Stability against breakup of d p p μ⁻ μ⁻

Five point charges move in continuous three-dimensional space, with H = Σ pᵢ²/2mᵢ + Σᵢ<ⱼ qᵢqⱼ/rᵢⱼ and ħ = 1. Particles 1 to 5 are d, p, p, μ⁻, μ⁻, with charges +1, +1, +1, −1, −1 and masses 17.75, 8.88, 8.88, 1, 1 in muon masses, so that energies are in muonic hartree. Only Coulomb forces act, and nothing decays. E is the bottom of the spectrum, at zero total momentum, with identical particles symmetric in space. Labels such as 14 name groups of particles. Is there a bound state, and by how much?

All bounds are rounded outwards (lower ones down, upper ones up), with T and the required −V rounded up. Percentages come from the printed numbers and, except the first trial function's, are rounded down.

By the HVZ theorem the continuum starts at the lowest breakup into two fragments. A trial energy proves binding only against lower bounds on those. A fragment with no attraction counts as 0, and a pair with attraction −g/r and ν = 1/mᵢ + 1/mⱼ has −g²/(2ν). Triples are bounded below by a verified local energy (Barta) or by their pairs, and quadruples by a splitting into triples or by H₂'s clamped-nuclei curve. Upper bounds come from Gaussians or from their own breakups. Rounded outwards:
14 (d μ⁻), 15: g = 1, ν = 1/17.75 + 1, energy [−0.47334, −0.47333]
24 (p μ⁻), 25, 34, 35: g = 1, ν = 1/8.88 + 1, energy [−0.44940, −0.44939]
124 (d p μ⁻), 125, 134, 135: [−0.51419, −0.51269], at least 8.3% below its pair 14
145 (d μ⁻ μ⁻): [−0.50065, −0.49809], at least 5.2% below its pair 14
234 (p p μ⁻), 235: [−0.49590, −0.49438], at least 10% below its pair 24
245 (p μ⁻ μ⁻), 345: [−0.47442, −0.47186], at least 4.9% below its pair 24
1234 (d p p μ⁻), 1235: [−0.79524, −0.51269]
1245 (d p μ⁻ μ⁻), 1345: [−1.05108, −0.99949]
2345 (p p μ⁻ μ⁻): [−1.02453, −0.96546]

The breakups, up to symmetry, are:
fragments | their charges | energy
1245 + 3 | 0, +1 | [−1.05108, −0.99949]
234 + 15 | +1, 0 | [−0.96924, −0.96771]
2345 + 1 | 0, +1 | [−1.02453, −0.96546]
124 + 35 | +1, 0 | [−0.96359, −0.96208]
1234 + 5 | +2, −1 | [−0.79524, −0.51269]
145 + 23 | −1, +2 | [−0.50065, −0.49809]
245 + 13 | −1, +2 | [−0.47442, −0.47186]
123 + 45 | +3, −2 | 0
The threshold is in [−1.05108, −0.99949].

A first trial function is exp(−Σ aᵢⱼrᵢⱼ²), with a₁₄ = a₁₅ = 0.0017, a₂₄ = a₂₅ = a₃₄ = a₃₅ = 0.098 and the rest zero. Its kinetic energy is (3/2)Σaν ≈ (3/2)(2 × 0.0017 × 1.056 + 4 × 0.098 × 1.113) ≈ 0.660. Each ⟨1/r⟩ is √(8/(πΩ)), where Ω is the pair's resistance in a network of conductances aᵢⱼ: Ω₁₂ = Ω₁₃ = 299.2, Ω₁₄ = Ω₁₅ = 296.6, Ω₂₃ = 10.20, Ω₂₄ = Ω₂₅ = Ω₃₄ = Ω₃₅ = 7.631, Ω₄₅ = 10.12. The potential energy is 2 × 0.09225 − 2 × 0.09266 + 0.4997 − 4 × 0.5777 + 0.5016 ≈ −1.310. The total, about −0.650, is 38% short of −1.05108.

Sums of such Gaussians, symmetrized and with every aᵢⱼ locally optimized as a random search adds terms, under a growing cap on their widths, give in ball arithmetic the upper bounds U. Margins are relative, and rounded down.
Gaussians | U | margin below −1.05108 | below −0.99949 (no proof) | seconds
1 | −0.824 | −21.7% | −17.6% | 0.07
4 | −0.989 | −5.91% | −1.05% | 0.3
12 | −1.054 | 0.277% | 5.45% | 1.3
35 | −1.07858 | 2.61% | 7.91% | 3.6
100 | −1.08362 | 3.09% | 8.41% | 9.7
300 | −1.08452 | 3.18% | 8.50% | 39

U first passes −1.05108 with 12 Gaussians. The system is bound, by at least 0.0334. A separate splitting of H into triples gives E ≥ −1.8189, so the binding energy is at most 0.820.

In the last trial state (⟨1/r⟩ is rounded so as to raise the energy, and ⟨r⟩ is uncertified):
pairs | qᵢqⱼ | ⟨1/r⟩ | ⟨r⟩ | ⟨r⟩ of the pair alone
12, 13 | +1 | 0.43933 | 2.63 | –
14, 15 | −1 | 0.69834 | 2.13 | 1.58
23 | +1 | 0.39972 | 2.92 | –
24, 25, 34, 35 | −1 | 0.62997 | 2.35 | 1.67
45 | +1 | 0.46914 | 2.72 | –
Its potential energy is thus V ≤ −2.1690, and its kinetic energy is found to be T ≤ 0.57106/m₁ + 0.43572/m₂ + 0.43572/m₃ + 0.47712/m₄ + 0.47712/m₅. For other masses the same state, best dilated, gives E ≤ −V²/(4T). That proves binding if it's below each breakup whose fragments don't have opposite charges, since a 1/r tail binds any that do. For a fragment of three or more, lighter particles keep the lower bound, and ones f times as heavy at worst multiply it by f. For example:
change | T | E ≤ | those breakups ≥ | verdict
m₁ × 0.8 | 1.0926 | −1.0764 | −1.0511 (1245 + 3) | bound
m₁ × 1.25 | 1.0782 | −1.0908 | −1.3139 (1245 + 3) | undecided
m₂ × 0.8 | 1.0969 | −1.0722 | −1.0511 (1245 + 3) | bound
m₂ × 1.25 | 1.0748 | −1.0942 | −1.3139 (1245 + 3) | undecided
m₄ × 0.8 | 1.2039 | −0.9769 | −1.0511 (1245 + 3) | undecided
m₄ × 1.25 | 0.98913 | −1.1890 | −1.3139 (1245 + 3) | undecided
m₂ and m₃ × 0.8 | 1.1091 | −1.0604 | −1.0511 (1245 + 3) | bound
m₂ and m₃ × 1.25 | 1.0650 | −1.1043 | −1.3139 (1245 + 3) | undecided
m₄ and m₅ × 0.8 | 1.3232 | −0.8888 | −1.0511 (1245 + 3) | undecided
m₄ and m₅ × 1.25 | 0.89370 | −1.3160 | −1.3139 (1245 + 3) | bound
At the original masses it's enough that −V ≥ 2.1355 > √(4 × 1.0846 × 1.05108). The repulsions add up to at most 1.748 and can only raise thresholds, so they could all be 1.9% stronger.